Moment hierarchy for a compass–Γ-type model on a bond-depleted diamond lattice, K = (−1, −1, −1), Γ = 1

Spins 1/2 with Pauli matrices σ = (X, Y, Z) sit on an infinite diamond lattice with 1/4 of its bonds removed. Its 3D cell has eight sites (A1, A2, B1, B2, C1, C2, D1, D2), and B2(1,0,0) is B2 shifted by (1,0,0) cells. Each cell's twelve bonds form three symmetry classes:
class 1, K₁ = −1: x-bonds A1–B1, A1–B2; y-bonds A2–B1, A2–B2(1,0,0) (making chains)
class 2, K₂ = −1: x-bonds B1–C1(0,1,−1), B2–C2; y-bonds B1–C2(0,0,−1), B2–C1 (making chains)
class 3, K₃ = −1: x-bonds A2–D1(1,−1,0), A2–D2; y-bonds A1–D1, A1–D2(0,1,0) (making chains)
H = Σ K σᵞᵢσᵞⱼ + Γ Σ (σᵅᵢσᵝⱼ + σᵝᵢσᵅⱼ) counts each bond once, with Γ = 1. Here γ is the bond's own axis, and α and β are the other two. Bound the ground-state energy per site, e.

Bounds and proved ranges are rounded outwards (lower ends down, upper ends up). Gaps and percentages come from the printed numbers.

Let k₁, k₂, k₃ be the means of ⟨σᵞσᵞ⟩ over each class and g₁, g₂, g₃ those of ⟨σᵅσᵝ + σᵝσᵅ⟩ over each class. Then e = −0.5 k₁ − 0.5 k₂ − 0.5 k₃ + 0.5 g₁ + 0.5 g₂ + 0.5 g₃. A symmetry that permutes the bonds' axes permutes X, Y and Z with them, by a rotation that includes time reversal if the permutation is odd. One bond is diagonal in Bell states, with levels 1, 1, −3, 1. Term by term, e ≥ −(3/2) × 3 = −4.5000.

Any state bounds e from above. These repeat a unit along the given cell vectors, perhaps with commuting or disjoint gates on top, so that interval arithmetic can evaluate them on the infinite lattice.
optimized unit | repeated by | e ≤
eight unentangled spins | (1,0,0) (0,1,0) (0,0,1) | −1.5 + 10⁻⁶
eight spins with 12 commuting gates exp(−iθSᶻSᶻ), one a bond, in local axes | (1,0,0) (0,1,0) (0,0,1) | −1.9756
one 16-site cluster | (1,0,0) (1,−1,1) (0,1,1) | −1.9502
one 16-site cluster joined by four 4-site gates | (1,0,0) (1,−1,1) (0,1,1) | −2.0860

The matrix ⟨P†Q⟩ over any list of operators is positive semidefinite in every state. A ground state averaged over symmetries keeps its energy, so entries can be equated under translations and 4 point operations, and many vanish or coincide by spin symmetries and time reversal. Optimizing over the remaining entries, or moments, is a semidefinite program, whose dual certificate is verified in interval arithmetic. Lists are centred on A1, B1, C1 and D1, with 1 included, and reach is the sum of an operator's sites' distances from the centre, in bonds. For example, with A1, B1, D1, B2 as sites 0 to 3, the matrix's real part includes
P \ Q | X₀ | X₁ | X₃ | iZ₀Z₁ | iZ₀Z₃
X₀ | 1 | k₁ | k₁ | ⟨Y₀Z₁⟩ | ⟨Y₀Z₁⟩
X₁ | k₁ | 1 | ⟨X₁X₃⟩ | ⟨Z₀Y₁⟩ | 0
X₃ | k₁ | ⟨X₁X₃⟩ | 1 | 0 | ⟨Z₀Y₁⟩
iZ₀Z₁ | ⟨Y₀Z₁⟩ | ⟨Z₀Y₁⟩ | 0 | 1 | ⟨Z₁Z₃⟩
iZ₀Z₃ | ⟨Y₀Z₁⟩ | 0 | ⟨Z₀Y₁⟩ | ⟨Z₁Z₃⟩ | 1

rung | operators added (how many at each centre) | moments | e ≥ | relative gap to −2.0860 | seconds
1 | X, Y, Z to reach 1 (15+15+9+9); H's own bond strings to reach 1 (12+12+6+6) | 35 | −2.4986 | 20% | <0.1
2 | X, Y, Z to reach 2 (39+39+27+27) | 172 | −2.4986 | 20% | <0.1
3 | other Pauli strings on bonds to reach 1 (24+24+12+12) | 172 | −2.3705 | 14% | <0.1
4 | products of spins two steps apart to reach 2 (126+126+63+63) | 1103 | −2.2869 | 9.6% | 0.8
5 | three-spin products to reach 2 (162+162+27+27) | 1103 | −2.2825 | 9.4% | 0.8
6 | H's own bond strings to reach 3 (36+36+24+24); other Pauli strings on bonds to reach 3 (72+72+48+48) | 3603 | −2.2390 | 7.3% | 14
Three-spin products live on connected triples.

Starting from rung 5's −2.2825, each group of operators is either dropped or extended by one shell, and the extensions' gains were used to choose rung 6:
operators | e ≥ if dropped | next reach (how many) | moments | e ≥ if extended
X, Y, Z | −2.2825 | not run | – | –
H's own bond strings | −2.2825 | 3 (36+36+24+24) | 2177 | −2.2801
other Pauli strings on bonds | −2.2825 | 3 (72+72+48+48) | 2529 | −2.2405
products of spins two steps apart | −2.3419 | not run | – | –
three-spin products | −2.2869 | not run | – | –
Dropping products of spins two steps apart costs most, 0.0594 or 30% of that rung's gap. Of the extensions that were run, that of other Pauli strings on bonds gains most, 0.042 or 21% of that rung's gap. Adding other Pauli strings on bonds gained 0.1281 at first, but none of that is lost by dropping them now.

Rung 6 raises the −4.5000 found by hand to −2.2390, with a separate certificate that isn't printed. So −2.2390 ≤ e ≤ −2.0860, which is 0.5860 to 0.7390 below the unentangled state's −1.5. Diagonalizing 16 sites with periods (1,0,1) (1,−1,0) (0,1,−1) gives an uncertified −2.0911. Minimizing and maximizing a mean under rung 5 and e ≤ −2.0860 bounds it too.
symmetry-averaged mean | rung 6, uncertified | best trial state | proved range
k₁ | 0.361 | 0.359 | −0.078 to 0.634
k₂ | 0.566 | 0.517 | 0.225 to 0.671
k₃ | 0.566 | 0.514 | not run
g₁ | −0.723 | −0.719 | not run
g₂ | −1.131 | −1.034 | not run
g₃ | −1.131 | −1.029 | −1.320 to −0.558

At other values of Γ, rung 5 and a state with commuting gates, its repeating unit and angles chosen afresh for each row, give these bounds, beside some of the rung's uncertified means:
Γ | e ≥ | e ≤ | relative gap | g₁ | g₂ | g₃
0.25 | −1.1866 | −1.0219 | 16% | −0.61 | −1.02 | −0.98
0.5 | −1.5341 | −1.3269 | 16% | −0.67 | −1.12 | −1.11
0.75 | −1.9042 | −1.6484 | 16% | −0.70 | −1.15 | −1.15
1.25 | −2.6643 | −2.3065 | 16% | −0.74 | −1.16 | −1.16
1.5 | −3.0484 | −2.6388 | 16% | −0.75 | −1.17 | −1.17
2 | −3.8207 | −3.3060 | 16% | −0.76 | −1.17 | −1.17